Three bosons in a row of four wells, in one dimension

Three bosons (ħ = m = 1) move in the continuum on the whole line, in the potential v(x) = −6 exp(−(x + 3.75)²) − 6 exp(−(x + 1.25)²) − 6.5 exp(−(x − 1.25)²) − 7 exp(−(x − 3.75)²). They have the softened dipolar repulsion w(r) = 0.5/(r² + 0.5625)^(3/2). E is the lowest level, and E′ the second level.

Bounds, including those on v, orbital energies and Onsager's cost, are rounded outwards (lower ones down, upper ones up). Gaps come from the printed numbers.

Cutting the line at ±7 with Neumann conditions can only lower E, and v ≥ −0.001 outside. With one, two or three particles out there, their repulsion dropped and the rest bounded as below, the energy is at least −10.375 − 0.001 = −10.376, −5.386 − 2 × 0.001 = −5.388 or −3 × 0.001 = −0.003. So a lower bound for |x| < 7 holds on the whole line, up to −10.376.

Inside the cuts, orbitals 1 to 3 have energies of at least −5.386, −5.009, −4.617. Dropping w gives E ≥ −3 × 5.386 = −16.158.

Onsager: w is positive definite, so the three particles with countercharges 0.1, 0.3, 0.7 and 1.1 at −3.75, −1.25, 1.25 and 3.75 have energy ≥ 0, self-terms included. In place of their repulsion, v gains 0.1w(|x + 3.75|) + 0.3w(|x + 1.25|) + 0.7w(|x − 1.25|) + 1.1w(|x − 3.75|), at a cost of ½(3 + 0.1² + 0.3² + 0.7² + 1.1²)w(0) + 1.01w(2.5) + 0.4w(5) + 0.11w(7.5) ≤ 2.875. The new levels inside the cuts give E ≥ −3 × 4.464 − 2.875 = −16.267, worse than dropping w.

A preliminary trial state gives E ≤ −15. Bazley's inequality w ≥ P[P(w + c)⁻¹P]⁻¹P − c holds for any projection P and shift c > 0. If P keeps the orbital products with energy under the cutoff −15 + 3c, all others stay at or above −15, and a finite matrix gives the bound. Projected singly, the pairs in the orbitals (1,1,1), even or odd under exchange, would trade means for harmonic means:
pair | number | ⟨w⟩ | 1/⟨1/(w + 0.15)⟩ − 0.15
(1,1) even | 3 | 0.731 | 0.513
First order is about −16.158 + 3 × 0.731 ≈ −13.965. The cutoff −14.55 keeps ten states and gives −15.150. The best trial state's main configurations in the first eight orbitals have these uncertified weights.
orbitals | energy | in that matrix's lowest state | in the best trial state
(1,1,2) | −2 × 5.386 − 5.009 = −15.781 | 0.8731 | 0.6238
(1,2,3) | −5.386 − 5.009 − 4.617 = −15.012 | 0.0070 | 0.2144
(1,1,1) | −3 × 5.386 = −16.158 | 0.1152 | 0.0666
(1,1,3) | −2 × 5.386 − 4.617 = −15.389 | 0.0028 | 0.0506
(1,2,2) | −5.386 − 2 × 5.009 = −15.404 | 0.0003 | 0.0323
(2,2,3) | −2 × 5.009 − 4.617 = −14.635 | 0.0001 | 0.0035
(2,2,2) | −3 × 5.009 = −15.027 | 0.0007 | 0.0026
all others | – | 0.0008 | 0.0062

Rayleigh–Ritz with walls at ±7 gives upper bounds, and gaps are relative to w's effect, 1.15.
c | cutoff | Neumann states | lower | upper | gap | time
0.15 | −14.55 | 10 | −15.15 | −14.99 | 14% | 40 ms
0.7 | −12.9 | 25 | −15.064 | −14.995 | 6.0% | 40 ms
1.5 | −10.5 | 71 | −15.026 | −15.001 | 2.2% | 40 ms
3 | −6 | 293 | −15.0102 | −15.0057 | 0.39% | 70 ms
5 | 0 | 868 | −15.00756 | −15.00658 | 0.085% | 0.34 s
With fewer states, Neumann cuts at ±4 give −16.062 inside but only −19.740 outside, and walls there give −13.896. Neumann cuts at ±5 give −15.086 inside and −11.882 outside, and walls there give −14.950. Altogether −15.00756 ≤ E ≤ −15.00658.

The same method encloses the other states.
state | bound without w (inside the cuts) | main orbitals and weight | lower | upper | minus E
second level | −15.781 | (1,2,3), 52% | −14.95332 | −14.95278 | [0.05326, 0.05478]
third level | −15.404 | (1,2,4), 74% | −14.84032 | −14.84018 | [0.16626, 0.16738]

Other repulsions give:
w | E | E′ − E
0.05/(r² + 0.5625)^(3/2) | [−15.94335, −15.94306] | [0.26088, 0.26131]
0.125/(r² + 0.5625)^(3/2) | [−15.6743, −15.6731] | [0.1828, 0.1853]
0.25/(r² + 0.5625)^(3/2) | [−15.4101, −15.4079] | [0.3227, 0.3263]
0.75/(r² + 0.5625)^(3/2) | [−14.92323, −14.92298] | [0.12500, 0.12561]